Closed-form bounds for a C₁₆H₁₂ hydrocarbon with three hexagons in the Hubbard model

The molecule is C₁₆H₁₂, with the SMILES C=C1C=CC=C2C1=CC=C1C(=C)C=CC=C12. Its 16 carbons, numbered in that order, have one π orbital each, and the 18 bonds are 1–2–…–12, 13–14–15–16, 2–7, 6–16, 10–16 and 11–13. The Hamiltonian is H = −t Σ hᵢⱼ + U Σ nᵢ↑nᵢ↓, where hᵢⱼ = Σσ (c†ᵢσ cⱼσ + h.c.) hops along a bond. Here t = 1 and U = 2.4, so energies are in units of t.

We bracket E₀, the lowest energy of this finite lattice model with 16 π electrons, from the bond graph and its spectrum. Working figures are rounded, while bounds come from interval arithmetic.

Bounds are rounded outwards (lower ones down, upper ones up), and working figures to the nearest. Gaps and percentages come from the printed bounds.

The graph is bipartite, with the eight atoms 1, 3, 5, 7, 9, 11, 14 and 16 on one sublattice and eight on the other, so by Lieb's theorem the ground state has spin 0. Its adjacency matrix A has no zero eigenvalues, and the eigenvalues are ±x, where y = x² solves y⁸ − 18y⁷ + 127y⁶ − 455y⁵ + 895y⁴ − 966y³ + 530y² − 116y + 1 = 0. So x = 2.4769, 2.0766, 1.5209, 1.4925, 1.2414, 0.8928, 0.8153 and 0.0948. Dropping the repulsion gives E₀ ≥ −2Σx ≥ −21.223.

At half filling the repulsion equals 1.2Σ(nᵢ − 1)². Give each atom all of its repulsion and half of each hop. Its d neighbours act as one orbital with hopping √d/2, so that star's lowest energy is 0.6 − √(0.36 + d). With two of degree 1, eight of degree 2 and six of degree 3, E₀ ≥ −2×0.5662 − 8×0.9363 − 6×1.2331 = −16.0214.

Langer and Mattis's bound splits H − 9.6 by spin, into two copies of Tσ + 0.6Σsᵢ(nᵢσ − ½), where Tσ is one spin's hopping and sᵢ = 2nᵢ,−σ − 1 = ±1 is conserved. With s the diagonal matrix of those signs, each is at least −½tr√(A² + 0.36 − 0.6(As + sA)). Changing sign on one sublattice reverses only the last term, so by concavity it can be dropped:
E₀ ≥ 9.6 − tr√(A² + 0.36) ≈ 9.6 − 2(2.5485 + 2.1615 + 1.6350 + 1.6086 + 1.3788 + 1.0757 + 1.0123 + 0.6074) = −14.4556, and the certified bound is E₀ ≥ −14.456.

For upper bounds, let the two spins fill the negative levels of −A with opposite staggered potentials ±Δ. At Δ = 0.5, with ω = √(x² + Δ²), each eigenvalue ±x contributes −x²/ω to the hopping energy and Δ/ω to the total staggered moment.

x | eigenvalues | ω | x²/ω | Δ/ω
2.4769 | 2 | 2.5269 | 2.4279 | 0.1979
2.0766 | 2 | 2.1359 | 2.0189 | 0.2341
1.5209 | 2 | 1.6010 | 1.4448 | 0.3123
1.4925 | 2 | 1.5740 | 1.4152 | 0.3177
1.2414 | 2 | 1.3383 | 1.1515 | 0.3736
0.8928 | 2 | 1.0233 | 0.7789 | 0.4886
0.8153 | 2 | 0.9564 | 0.6950 | 0.5228
0.0948 | 2 | 0.5089 | 0.0177 | 0.9825

The hopping energy is −19.8998, and the moment per atom is m = 0.42869. Each atom's double occupancy is (1 − mᵢ²)/4, and uneven moments only lower the total, so this spin-density wave's repulsion is at most 9.6(1 − m²) ≈ 7.8358, and E₀ ≤ −12.064. A self-consistent unrestricted determinant reaches −12.199, with |n↑ − n↓| = 0.75 (1, 12), 0.44 (3, 13), 0.42 (5, 15), 0.39 (8, 9), 0.36 (4, 14), 0.33 (2, 11), 0.30 (7, 10) and 0.29 (6, 16) on the atoms in brackets.

The free determinant Φ can also be mixed with Σ(nᵢ↑ − ½)(nᵢ↓ − ½)Φ. Φ's bond orders pᵢⱼ = (sign A)ᵢⱼ are 0.720 (1–2), 0.505 (2–3), 0.426 (2–7), 0.720 (3–4), 0.614 (4–5), 0.625 (5–6), 0.518 (6–7), 0.449 (6–16), 0.625 (7–8) and 0.657 (8–9) up to symmetry. Before rounding, they have Σp⁴ = 2.6510 over all pairs and Σp³ = 3.9958 over bonds. By Wick's theorem the new state has norm² v = (16 + 2×2.6510)/16 = 1.3314, and lies (21.2224 + 2×3.9958)/(4v) = 5.4856 above Φ. This two-state mixture has about −11.6224 + 2.7428 − √(2.7428² + 5.76v), and gives E₀ ≤ −12.777.

With the two-state mixture, −14.456 ≤ E₀ ≤ −12.777, a gap of 13% of that state's binding energy from separate atoms. Redoing the closed-form constructions at other U, with Δ retuned (to 0, the free determinant, for U ≤ 1), gives:

U | E₀ ≥ | ≤ spin-density wave | ≤ two-state mixture | gap to the best of these
0.5 | −19.431 | −19.222 | −19.282 | 0.77%
1 | −17.899 | −17.222 | −17.455 | 2.5%
2 | −15.330 | −13.417 | −14.064 | 9.0%
4 | −11.645 | −8.225 | −7.848 | 42%
8 | −7.563 | −4.390 | 3.891 | 72%
16 | −4.261 | −2.235 | 26.857 | 91%